Making a bootstrap see the offset charge of two capacitively coupled Josephson junctions

Superconducting islands 1 and 2 and the ground, 0, are joined by the junctions 1–2 (area 2) and 2–0 (area 0.75). A junction of the default area, 1, has capacitance C and Josephson energy 0.5, in units of e²/2C. A further capacitance C joins 1–0. H = 4(n − g)ᵀc⁻¹(n − g) + V, where c is the capacitance matrix in units of C, nⱼ = −i ∂/∂φⱼ counts Cooper pairs, with no cut-off, the offset charges are g = (0.3, 0.5), and
  V = −0.375 cos φ₂ − cos(φ₁ − φ₂).
Bound the ground energy E₀.

Bounds, including those on the charging energy, ε and the shift, are rounded outwards (lower ones down, upper ones up). Gaps and percentages come from the printed numbers.

Here c = [3, −2; −2, 2.75], so the charging energy at g = 0 is (44n₁² + 64n₁n₂ + 48n₂²)/17. With the offsets it is (1100n₁² + 1600n₁n₂ + 1200n₂² − 1460n₁ − 1680n₂ + 639)/425. With uⱼ = exp(iφⱼ), n − g has the same commutators as n, so squares alone can't prove more than the ground energy at g = 0. But charges are integers, which makes each of these products P nonnegative:
  n₁(n₁ − 1), n₂(n₂ − 1), (n₁ + n₂)(n₁ + n₂ − 1), (n₁ − n₂)(n₁ − n₂ + 1)

Subtracting
  0.2n₁(n₁ − 1) + 0.5n₂(n₂ − 1) + 0.7(n₁ + n₂)(n₁ + n₂ − 1)
leaves the charging energy (1435n₁² + 2010n₁n₂ + 1380n₂² − 2155n₁ − 2340n₂ + 1278)/850, which is at least 0.2514 for all real n. Its offset can only raise the energy, so E₀ ≥ 0.2514 + min ε, where ε is the local energy of any exp F under (287n₁² + 402n₁n₂ + 276n₂²)/170 + V. Take
  F = 0.18 cos φ₂ + 0.56 cos(φ₁ − φ₂)
  ∂₁F = −0.56 sin(φ₁ − φ₂)
  ∂₂F = −0.18 sin φ₂ + 0.56 sin(φ₁ − φ₂)
  ε = (−74290 − 18900 cos φ₁ − 35175 cos φ₂ − 199600 cos(φ₁ − φ₂) + 11178 cos 2φ₂ + 18900 cos(φ₁ − 2φ₂) + 63112 cos(2φ₁ − 2φ₂))/425000
A sum of squares proves ε ≥ −0.62, so E₀ ≥ −0.3686. With more harmonics,
  F = 0.04 cos φ₁ + 0.21 cos φ₂ + 0.74 cos(φ₁ − φ₂) − 0.01 cos 2φ₂ − 0.01 cos(φ₁ − 2φ₂) − 0.04 cos(2φ₁ − 2φ₂)
  ε = (−1019939 − 8680 cos φ₁ − 108600 cos φ₂ + 2192 cos 2φ₁ + 55968 cos(φ₁ + φ₂) − 845602 cos(φ₁ − φ₂) − 100004 cos 2φ₂ + 76112 cos(2φ₁ − φ₂) − 3216 cos(φ₁ + 2φ₂) + 124420 cos(φ₁ − 2φ₂) − 23184 cos 3φ₂ + 367356 cos(2φ₁ − 2φ₂) − 36942 cos(φ₁ − 3φ₂) + 1104 cos 4φ₂ − 5504 cos(3φ₁ − 2φ₂) − 60128 cos(2φ₁ − 3φ₂) + 1404 cos(φ₁ − 4φ₂) − 190624 cos(3φ₁ − 3φ₂) + 2987 cos(2φ₁ − 4φ₂) + 3776 cos(3φ₁ − 4φ₂) + 10304 cos(4φ₁ − 4φ₂))/3400000
Now ε ≥ −0.52, so E₀ ≥ −0.2686. On the charge states (−1, 2), (0, 0), (0, 1), (1, 0), (2, −1),
  H = [1439/425, 0, −0.5, 0, 0; 0, 639/425, −0.1875, 0, 0; −0.5, −0.1875, 159/425, −0.5, 0; 0, 0, −0.5, 279/425, −0.5; 0, 0, 0, −0.5, 1799/425],
and the vector (0.14, 0.12, 1, 0.73, 0.08) gives E₀ ≤ −0.085.

Level L imposes ⟨O†O⟩ ≥ 0 on products of up to L of V's exponentials, or up to L − 1 and one charge, and ⟨O†PO⟩ ≥ 0 on products of up to L − 1. The duals are checked exactly. The gap is the distance to the best upper bound, relative to the shift E₀(g) − E₀(0) ≈ 0.188.

L | free moments | lower bound without P | with P | gap | seconds
1 | 15 | −0.43 | −0.31 | 1.1 | 0.02
2 | 67 | −0.3004 | −0.1096 | 0.027 | 0.1
3 | 167 | −0.29263 | −0.10461 | 6.4×10⁻⁴ | 2
4 | 315 | −0.292130 | −0.1044933 | 1.7×10⁻⁵ | 23

A trial state with all |nⱼ| ≤ 15 gives E₀ ≤ −0.1044901. At g = 0, the last bound without P and a similar trial state put E₀(0) in [−0.292130, −0.2921034], so the shift lies in [0.1876101, 0.1876399]. At level 2 the heaviest term with P is about 0.76 O†PO, with P = (n₁ + n₂)(n₁ + n₂ − 1) and O ≈ 1 − 0.1u₂ − 0.1u₁u₂⁻¹ + 0.2u₁⁻¹u₂, rounded to tenths and without any smaller terms.

kept at level 2 (selected cases) | lower bound | part of the full gain
no P | −0.3004 | 0%
only ⟨P⟩ ≥ 0 | −0.1898 | 58.0%
only single islands' P | −0.1936 | 56.0%
only P = n₁(n₁ − 1) | −0.2409 | 31.2%
only P = n₂(n₂ − 1) | −0.1975 | 53.9%
only P = (n₁ + n₂)(n₁ + n₂ − 1) | −0.2129 | 45.9%
everything | −0.1096 | 100%

The last optimum without P has ⟨n⟩ = g, and its least ⟨P⟩ is ⟨(n₁ + n₂)(n₁ + n₂ − 1)⟩ = −0.15, which no integer charge allows.

As the first offset varies:

g₁ | E₀, from level 2 and a trial state
0 | [0.167, 0.188]
0.1 | [0.094, 0.108]
0.2 | [−0.0191, −0.0112]
0.4 | [−0.1653, −0.1615]